Frustrating spins 3/2 on a 7-site fragment of the face-centred cubic lattice

All 7 sites have spin s = 3/2. H = Σ J Sᵢ·Sⱼ over 10 bonds:
J = 1 on 1–5, 2–4, 2–5, 2–6, 2–7, 3–6
J = x on 4–5, 4–6, 5–7, 6–7
As x rises from 0, bound the first point x* at which the ground state's total spin changes.

Bounds are rounded outwards (lower ones down, upper ones up), and the intercepts and slopes of the states' lines are rounded up. Percentages come from the printed bounds.

Write H = A + xB. For x ≤ 0, Lieb–Mattis applies to the sublattices {1,2,3} and {4,5,6,7}, of spins 3×3/2 = 9/2 and 4×3/2 = 6, so S = 3/2. Let E be the lowest energy with S = 3/2, and F that of the other 10 sectors. Certified diagonalization (0.2 s) gives, at x = 0:
S | multiplets | energy ≥ | slope ⟨B⟩ ≤
1/2 | 210 | −15.224 | 5.385
3/2 | 364 | −16.655 | 7.918
5/2 | 426 | −16.023 | 7.479
7/2 | 400 | −15.080 | 7.077
9/2 | 315 | −13.680 | 7.103
The 6 sectors left out have energy ≥ −11.832.

Split B into solvable pieces, with S(…) summing spins:
  S(4,7)·S(5,6) ≥ −3×(3 + 1) = −12
So B ≥ −12. By Weyl, F ≥ −16.023 − 12x while E's state at x = 0 gives E ≤ −16.654 + 7.918x, so x* ≥ 0.631/19.918 ≥ 0.0316.

E and F are concave, so they lie above their chords and below their states' lines ⟨A⟩ + x⟨B⟩. The spin holds while one of E's lines is under F's chords, and has changed once one of F's lines is under E's chords. A coarse scan first finds the spin changed at x = 0.5, so start there.
x = 0.5: E ≥ −14.558 with line −13.203 − 2.708x, and F ≥ −14.698 (S = 5/2) with line −12.454 − 4.484x.
  −16.654 + 7.918x minus F's chord is −0.631 at 0 and 2.003 at 0.5, so x* ≥ 0.5×0.631/2.634 ≥ 0.11.
  −12.454 − 4.484x minus E's chord is 4.201 at 0 and −0.138 at 0.5, so x* ≤ 0.5×4.201/4.339 ≤ 0.49.
x = 0.3: E ≥ −14.639 with line −15.862 + 4.083x, and F ≥ −14.347 (S = 5/2) with line −14.894 + 1.826x.
  [0, 0.3] is safe: at worst, where two of E's lines meet at 0.792/3.835, −15.018 < −14.870.
  −15.862 + 4.083x minus F's chord is −0.2901 at 0.3 and 0.8775 at 0.5, so x* ≥ 0.3 + 0.2×0.2901/1.1676 ≥ 0.34.
  −12.454 − 4.484x minus E's chord is 0.8398 at 0.3 and −0.138 at 0.5, so x* ≤ 0.3 + 0.2×0.8398/0.9778 ≤ 0.48.
x = 0.4: E ≥ −14.422 with line −14.507 + 0.217x, and F ≥ −14.363 (S = 5/2) with line −13.565 − 1.993x.
  [0.3, 0.4] is safe: at worst, at 0.4, −14.420 < −14.363.
  −14.507 + 0.217x minus F's chord is −0.0572 at 0.4 and 0.2995 at 0.5, so x* ≥ 0.4 + 0.1×0.0572/0.3567 ≥ 0.416.
  −12.454 − 4.484x minus E's chord is 0.1744 at 0.4 and −0.138 at 0.5, so x* ≤ 0.4 + 0.1×0.1744/0.3124 ≤ 0.456.
x = 0.44: E ≥ −14.441 with line −13.944 − 1.125x, and F ≥ −14.467 (S = 5/2) with line −13.08 − 3.149x.
  −13.944 − 1.125x minus F's chord is −0.031 at 0.4 and 0.028 at 0.44, so x* ≥ 0.4 + 0.04×0.031/0.059 ≥ 0.4210.
  −13.08 − 3.149x minus E's chord is 0.0824 at 0.4 and −0.02456 at 0.44, so x* ≤ 0.4 + 0.04×0.0824/0.10696 ≤ 0.4309.
x = 0.425: E ≥ −14.4268 with line −14.1499 − 0.6514x, and F ≥ −14.422 (S = 5/2) with line −13.2557 − 2.7438x.
  [0.4, 0.425] is safe: at worst, at 0.425, −14.426 < −14.422.
  −14.1499 − 0.6514x minus F's chord is −0.004745 at 0.425 and 0.030484 at 0.44, so x* ≥ 0.425 + 0.015×0.004745/0.035229 ≥ 0.4270.
  −13.2557 − 2.7438x minus E's chord is 0.004985 at 0.425 and −0.021972 at 0.44, so x* ≤ 0.425 + 0.015×0.004985/0.026957 ≤ 0.4278.

So 0.4270 ≤ x* ≤ 0.4278. The width is 0.19% of the lower end, and Weyl's bound reached 7.4% of that end. To first order in x, S = 1/2 would cross at (−15.224 + 16.655)/(7.918 − 5.385) ≈ 0.565. Classical spins start to cant near 0.250. Further diagonalization finds a ground state with S = 5/2 at x = 0.429, 0.5, 1, 1.5, 2, 3 and 5; S = 3/2 at x = 10.